Magnetization curves of an Ising model on the hcp lattice, with J₁, J₁′, J₃ and J₄

The infinite hcp lattice consists of the integer points (x, y, z) with x − y ≡ 0 mod 3 for even z and x − y ≡ 1 mod 3 for odd z, with metric R² = x² + xy + y² + 2z². Each site has a spin σ = ±1, and H = Σ J σᵢσⱼ, counting each pair once, with couplings labelled by symmetry class.

class | R² | example | pairs per site
1 | 3 | (0,0,0) to (1,1,0), Δz = 0 | 3
1′ | 3 | (0,0,0) to (1,0,1), Δz = ±1 | 3
3 | 8 | (0,0,0) to (0,0,2) | 1
4 | 9 | (0,0,0) to (2,1,1), Δz = ±1 | 6

Bound the least energy per site E₀ at each magnetization M from 0 to 1, for (J₁, J₁′, J₃, J₄) = (−12, 13, 1, 5), (12, 6, −5, −9), (12, 9, 2, 1) and (4, −3, −1, 2).

With spatial averages M = ⟨σ⟩ and C = ⟨σᵢσⱼ⟩, the energy per site is E = 3J₁C₁ + 3J₁′C₁′ + J₃C₃ + 6J₄C₄. An inequality that holds in every state of a small cluster can be averaged over all the cluster's symmetry images. That makes it a linear constraint on these moments in any configuration, periodic or not. Below, a, b, c, … are the values on a cluster's sites, in order, and brackets give the classes of their pairs. Coexisting domains of two structures attain the chord between their points (M, E). Kanamori's method proves a chord to be E₀ by writing E minus the chord as a sum of nonnegative terms.

For (−12, 13, 1, 5), E = −36C₁ + 39C₁′ + C₃ + 30C₄. A search of periodic cells suggests these structures, with moments (M, C₁, C₁′, C₃, C₄):
I: σ = −1 only where z ≡ 1 mod 2 (2-site cell); (0, 1, −1, 1, −1); E = −104
II: σ = −1 only where z ≡ 0 mod 3 (6-site cell); (1/3, 1, −1/3, −1/3, −1/3); E = −178/3
III: σ = +1 everywhere; (1, 1, 1, 1, 1); E = 34

On the pair a (0,0,0), b (2,1,1) [in class 4], L₁ = ⟨(1−a)(1−b)⟩ = 1 − 2M + C₄ ≥ 0.
On (0,0,0), (1,0,1) [in class 1′], L₂ = ⟨(1−a)(1−b)⟩ = 1 − 2M + C₁′ ≥ 0.
On the triangle a (0,0,0), b (2,1,1), c (0,0,2) [ac in class 3; ab, bc in 4], ⟨(a+b+c)²⟩ = 3 + 2C₃ + 4C₄ ≥ 1, as the sum is odd, so L₃ = 1 + C₃ + 2C₄ ≥ 0.
Chord I–II is exact, as E − (134M − 104) = 28L₁ + 39L₂ + L₃ + 36(1 − C₁) ≥ 0.
On (0,0,0), (0,0,2) [in class 3], L₄ = ⟨(1−a)(1−b)⟩ = 1 − 2M + C₃ ≥ 0.
Chord II–III is exact, as E − (140M − 106) = 30L₁ + 39L₂ + L₄ + 36(1 − C₁) ≥ 0.

So in a field, with energy E − hM, M = 0 for 0 < h < 134, M = 1/3 for 134 < h < 140 and M = 1 for h > 140. A linear program at fixed M also bounds E₀, starting from the range that the one-site moment leaves each term alone (Fréchet's inequalities). The table gives its bound at the M of I and II as larger clusters are admitted, and the worst gap there, relative to the 104 by which I beats a random arrangement with the same M, which has E = 0.

M | 0 | 1/3 | gap
each term alone (Fréchet) | −106 | −178/3 | 1.9%
plus L on ≤ 3 sites | −104 | −178/3 | 0

For (12, 6, −5, −9), E = 36C₁ + 18C₁′ − 5C₃ − 54C₄. The candidates are:
IV: σ = −1 only where y + 2z ≡ 0, 1 mod 4 (8-site cell); (0, −1/3, −1/3, 1, 1/3); E = −41
V: σ = −1 only where x − y ≡ 0, 4 mod 9 (6-site cell); (1/3, 1/9, −1/3, 1, 5/9); E = −37
VI: σ = −1 only where 4x − y ≡ 0, 7 mod 18 (12-site cell); (2/3, 1/3, 1/3, 1, 2/3); E = −23
III: M = 1, E = −5

On (0,0,0), (−1,2,0), (2,1,1) [ab in 1; ac, bc in 4], (a+b−c)² ≥ 1 gives L₅ = 1 + C₁ − 2C₄ ≥ 0.
On a (0,0,0), b (1,1,0), c (−1,2,0), d (0,3,0), e (1,0,1), f (−1,1,1), g (2,1,1), k (0,2,1), add these lines, whose means follow the arrows:
  −4(a + b + c + e + f + k) → −24M
  6(cd + eg) + 4(ab + ac + ef + fk) + bc + ek − 3(bd + gk) → 24C₁
  7(be + ck) + 4(ae + af + bk + cf) + 3(bg + dk) → 36C₁′
  −6(cg + de) → −12C₄
  4(ak + bf) − 2ce − 6dg → 0, in a further class 2, with R² = 6
Over 2⁸ states the least sum is −24, so L₆ = 2 − 2M + 2C₁ + 3C₁′ − C₄ ≥ 0.
Chord IV–V is exact, as E − (12M − 41) = 24L₅ + 6L₆ + 5(1 − C₃) ≥ 0.
On a cluster of 8 sites, optimized weights (not listed), checked on all 2⁸ states, give L₇ = 19 − 30M + 15C₁ + 12C₁′ − 12C₄ ≥ 0.
Chord V–VI is exact, as E − (42M − 51) = 6L₂ + 21L₅ + L₇ + 5(1 − C₃) ≥ 0.
On (0,0,0), (1,1,0) [in class 1], L₈ = ⟨(1−a)(1−b)⟩ = 1 − 2M + C₁ ≥ 0.
Chord VI–III is exact, as E − (54M − 59) = 18L₂ + 27L₅ + 9L₈ + 5(1 − C₃) ≥ 0.
So M = 0 for 0 < h < 12, M = 1/3 for 12 < h < 42, M = 2/3 for 42 < h < 54 and M = 1 for h > 54. At M = 0 the linear program's bound, with Fréchet's inequalities always kept, drops from −41 to −83 without L₅ and −51 without L₆. No other single L matters there.

For (12, 9, 2, 1), E = 36C₁ + 27C₁′ + 2C₃ + 6C₄. The candidates are:
VII: σ = −1 only where x + y ≡ 0 mod 2 (4-site cell, B19 order); (0, −1/3, −1/3, 1, −1/3); E = −21
VIII: σ = −1 only where 2x − z ≡ 0, 1 mod 5 (10-site cell); (1/5, −1/3, −1/15, −3/5, 1/15); E = −73/5
IX: σ = −1 only where y + z ≡ 0 mod 3 (6-site cell); (1/3, −1/3, 1/9, −1/3, 1/9); E = −9
X: σ = −1 only at (0,0,0), (0,2,1), with periods (0,0,2), (2,2,0), (−2,4,0) (8-site cell, D0₁₉ order); (1/2, 0, 0, 1, 0); E = 2
XI: σ = −1 only where 2x − z ≡ 0 mod 6 (6-site cell); (2/3, 1/3, 1/3, 1/3, 1/3); E = 71/3
III: M = 1, E = 71

On (0,0,0), (1,1,0), (−1,2,0) [all pairs in class 1], (a+b+c)² ≥ 1 gives L₉ = 1 + 3C₁ ≥ 0.
On the regular tetrahedron a (2,−1,0), b (0,0,0), c (1,1,0), d (1,0,1) [ab, ac, bc in 1; ad, bd, cd in 1′], ⟨(a+b+c+d−1)²⟩ = 5 − 8M + 6C₁ + 6C₁′ ≥ 1, so L₁₀ = 2 − 4M + 3C₁ + 3C₁′ ≥ 0.
On the triangular bipyramid a (1,0,−1), b (2,−1,0), c (0,0,0), d (1,1,0), e (1,0,1) [bc, bd, cd in 1; ab, ac, ad, be, ce, de in 1′; ae in 3], ⟨(a+b+c+d+e)²⟩ = 5 + 6C₁ + 12C₁′ + 2C₃ ≥ 1, so L₁₁ = 2 + 3C₁ + 6C₁′ + C₃ ≥ 0.
On a (1,0,−1), b (−1,1,−1), c (0,2,−1), d (2,−1,0), e (0,0,0), f (−2,1,0), g (1,1,0), k (−1,2,0), l (0,3,0), m (1,0,1), o (−1,1,1), p (0,2,1), add:
  −2(a + b + c + d + e + f + g + k + l + m + o + p) → −24M
  2(ab + ac + bc + de + dg + ef + eg + ek + fk + gk + gl + kl + mo + mp + op) → 30C₁
  ad + ae + ag + be + bf + bk + cg + ck + cl + dm + em + eo + fo + gm + gp + ko + kp + lp → 18C₁′
  am + bo + cp → 3C₃
  af + al + bd + bl + cd + cf + do + dp + fm + fp + lm + lo → 12C₄
Over 2¹² states the least sum is −17, so L₁₂ = 17 − 24M + 30C₁ + 18C₁′ + 3C₃ + 12C₄ ≥ 0.
Chord VII–VIII is exact, as E − (32M − 21) = (3/2)L₉ + 5L₁₀ + (1/2)L₁₁ + (1/2)L₁₂ ≥ 0.
On the sites of L₁₂, add:
  −3(a + b + c + m + o + p) − 4(d + e + f + g + k + l) → −42M
  3(de + dg + ef + eg + ek + fk + gk + gl + kl) + 2(ab + ac + bc + mo + mp + op) → 39C₁
  2(ad + bf + cl + dm + fo + lp) + ae + ag + be + bk + cg + ck + em + eo + gm + gp + ko + kp → 24C₁′
  am + bo + cp → 3C₃
  af + al + bd + bl + cd + cf + do + dp + fm + fp + lm + lo → 12C₄
Over 2¹² states the least sum is −24, so L₁₃ = 8 − 14M + 13C₁ + 8C₁′ + C₃ + 4C₄ ≥ 0.
Chord VIII–IX is exact, as E − (42M − 23) = (1/2)L₄ + (1/2)L₉ + 5L₁₀ + (3/2)L₁₃ ≥ 0.
On the tetrahedron a (0,0,0), b (1,1,0), c (−1,2,0), d (0,−1,1) [ab, ac, bc in 1; ad in 1′; bd, cd in 4], ⟨(a+b+c+d−1)²⟩ = 5 − 8M + 6C₁ + 2C₁′ + 4C₄ ≥ 1, so L₁₄ = 2 − 4M + 3C₁ + C₁′ + 2C₄ ≥ 0.
On the sites of L₁₁, ⟨(a+b+c+d+e−2)²⟩ = 9 − 20M + 6C₁ + 12C₁′ + 2C₃ ≥ 1, so L₁₅ = 4 − 10M + 3C₁ + 6C₁′ + C₃ ≥ 0.
Chord IX–X is exact, as E − (66M − 31) = 9L₈ + 4L₁₀ + 3L₁₄ + 2L₁₅ ≥ 0.
On a (0,0,0), b (−2,1,0), c (1,1,0), d (−1,2,0), e (0,−1,1), f (1,0,1), g (−1,1,1), k (0,2,1), l (0,0,2), add:
  −2l − 3k − 5(b + c + d + f + g) − 6(a + e) → −42M
  ab + ac + ad + bd + cd + ef + eg + fg + fk + gk → 10C₁
  2(ae + el) + af + ag + bg + cf + ck + dg + dk → 11C₁′
  2al → 2C₃
  bf + bk + ce + de → 4C₄
  be + cg + df − ak − 2kl → 0, in class 2
  bc − ek → 0, in a further class 4′, with R² = 9
Over 2⁹ states the least sum is −19, so L₁₆ = 19 − 42M + 10C₁ + 11C₁′ + 2C₃ + 4C₄ ≥ 0.
Chord X–XI is exact, as E − (130M − 63) = 2L₁ + 16L₂ + 26L₈ + L₁₆ ≥ 0.
Chord XI–III is exact, as E − (142M − 71) = 6L₁ + 27L₂ + 2L₄ + 36L₈ ≥ 0.
So M = 0 for 0 < h < 32, M = 1/5 for 32 < h < 42, M = 1/3 for 42 < h < 66, M = 1/2 for 66 < h < 130, M = 2/3 for 130 < h < 142 and M = 1 for h > 142. At M = 0 the linear program's bound drops from −21 to −67/3 without L₉ and −22 without L₁₁. No other single L matters there.

For (4, −3, −1, 2), E = 12C₁ − 9C₁′ − C₃ + 12C₄. The candidates are:
XII: σ = −1 only where y ≡ 0, 1 mod 4 (8-site cell); (0, −1/3, 1/3, 1, −1/3); E = −12
XIII: σ = −1 only where 2x − 4y + 7z ≡ 0, 1, 2, 3, 6, 11 mod 14 (14-site cell); (1/7, −1/7, 3/7, 1, −3/7); E = −82/7
XIV: σ = −1 only at (2,−1,0), (0,0,0), (4,1,0), (0,−1,1), (1,0,1), (5,1,1), with periods (0,0,2), (3,3,0), (−3,6,0) (18-site cell); (1/3, 1/9, 5/9, 1, −1/3); E = −26/3
XV: σ = −1 only at (−1,−4,0), (−3,−3,0), (6,−3,0), (1,−2,0), (2,−1,0), (0,0,0), (4,1,0), (7,1,0), (−4,2,0), (3,3,0), (−2,4,0), (−1,5,0), (5,5,0), (3,6,0), (7,7,0), (6,−4,1), (−2,−3,1), (7,−3,1), (2,−2,1), (0,−1,1), (1,0,1), (−4,1,1), (5,1,1), (3,2,1), (7,3,1), (−1,4,1), (−3,5,1), (3,5,1), (4,6,1), (−1,7,1), with periods (0,0,2), (12,0,0), (0,12,0) (96-site cell); (3/8, 0, 5/12, 1, −1/4); E = −31/4
XVI: σ = −1 only where y ≡ 0 mod 4 (8-site cell); (1/2, 0, 1/3, 1, 0); E = −4
III: M = 1, E = 14

On (0,0,0), (1,1,0), (1,0,1) [ab in 1; ac, bc in 1′], (a+b−c)² ≥ 1 gives L₁₇ = 1 + C₁ − 2C₁′ ≥ 0.
On the sites of L₅, (a+b+c)² ≥ 1 gives L₁₈ = 1 + C₁ + 2C₄ ≥ 0.
On the sites of L₁₀, ⟨(a+b+c−d−1)²⟩ = 5 − 4M + 6C₁ − 6C₁′ ≥ 1, so L₁₉ = 2 − 2M + 3C₁ − 3C₁′ ≥ 0.
Chord XII–XIII is exact, as E − (2M − 12) = 3L₁₇ + 6L₁₈ + L₁₉ + (1 − C₃) ≥ 0.
On a cluster of 8 sites, optimized weights (not listed), checked on all 2⁸ states, give L₂₀ = 13 − 16M + 12C₁ − 9C₁′ + 12C₄ ≥ 0.
Chord XIII–XIV is exact, as E − (16M − 14) = L₂₀ + (1 − C₃) ≥ 0.
On a (2,−1,0), b (0,0,0), c (3,0,0), d (1,1,0), e (−1,2,0), f (2,2,0), g (0,3,0), k (3,−1,1), l (1,0,1), m (−1,1,1), o (2,1,1), p (0,2,1), r (1,3,1), add:
  −2(k + l + m + o + p + r) − 4(a + b + c + d + e + f + g) → −40M
  3(ab + ac + be + cf + eg + fg) + 2(ad + bd + cd + de + df + dg) + kl + ko + lm + mp + or + pr − (lo + lp + op) → 33C₁
  −(ak + bm + ck + em + fr + gr) − 3(al + bl + co + ep + fo + gp) → −24C₁′
  3(ap + bo + cp + eo + fl + gl) + am + bk + cr + er + fk + gm → 24C₄
Over 2¹³ states the least sum is −31, so L₂₁ = 31 − 40M + 33C₁ − 24C₁′ + 24C₄ ≥ 0.
Chord XIV–XV is exact, as E − (22M − 16) = 4L₁ + (1/3)L₁₉ + (1/3)L₂₁ + (1 − C₃) ≥ 0.
On the sites of L₂₁, add:
  −2(k + m + r) − 5(a + b + c + e + f + g + l + o + p) − 9d → −60M
  3(ac + ad + bd + be + cd + de + df + dg + fg) + ab + cf + eg + kl + ko + lm + mp + or + pr → 36C₁
  dl + do + dp − (ak + al + bl + bm + ck + co + em + ep + fo + fr + gp + gr) → −9C₁′
  3(ap + bo + cp + eo + fl + gl) + am + bk + cr + er + fk + gm → 24C₄
Over 2¹³ states the least sum is −33, so L₂₂ = 11 − 20M + 12C₁ − 3C₁′ + 8C₄ ≥ 0.
Chord XV–XVI is not proved: E − (30M − 248/13) = (116/13)L₁ + (97/39)L₁₉ + (1/39)L₂₁ + (4/13)L₂₂ + (1 − C₃) ≥ 0 falls 1/13 short, at moments (5/13, −1/39, 5/13, 1, −3/13) for which no structure was found.
Chord XVI–III is exact, as E − (36M − 22) = 12L₁ + 3L₈ + 3L₁₉ + (1 − C₃) ≥ 0.
So M = 0 for 0 < h < 2, M = 1/7 for 2 < h < 16, M = 1/3 for 16 < h < 22 and M = 1 for h > 36. This leaves out the structures next to an unproved chord. At M = 0 the linear program's bound drops from −12 to −14 without L₁₇ and −14 without L₁₈. No other single L matters there.

The searches whose results were kept took 4 s.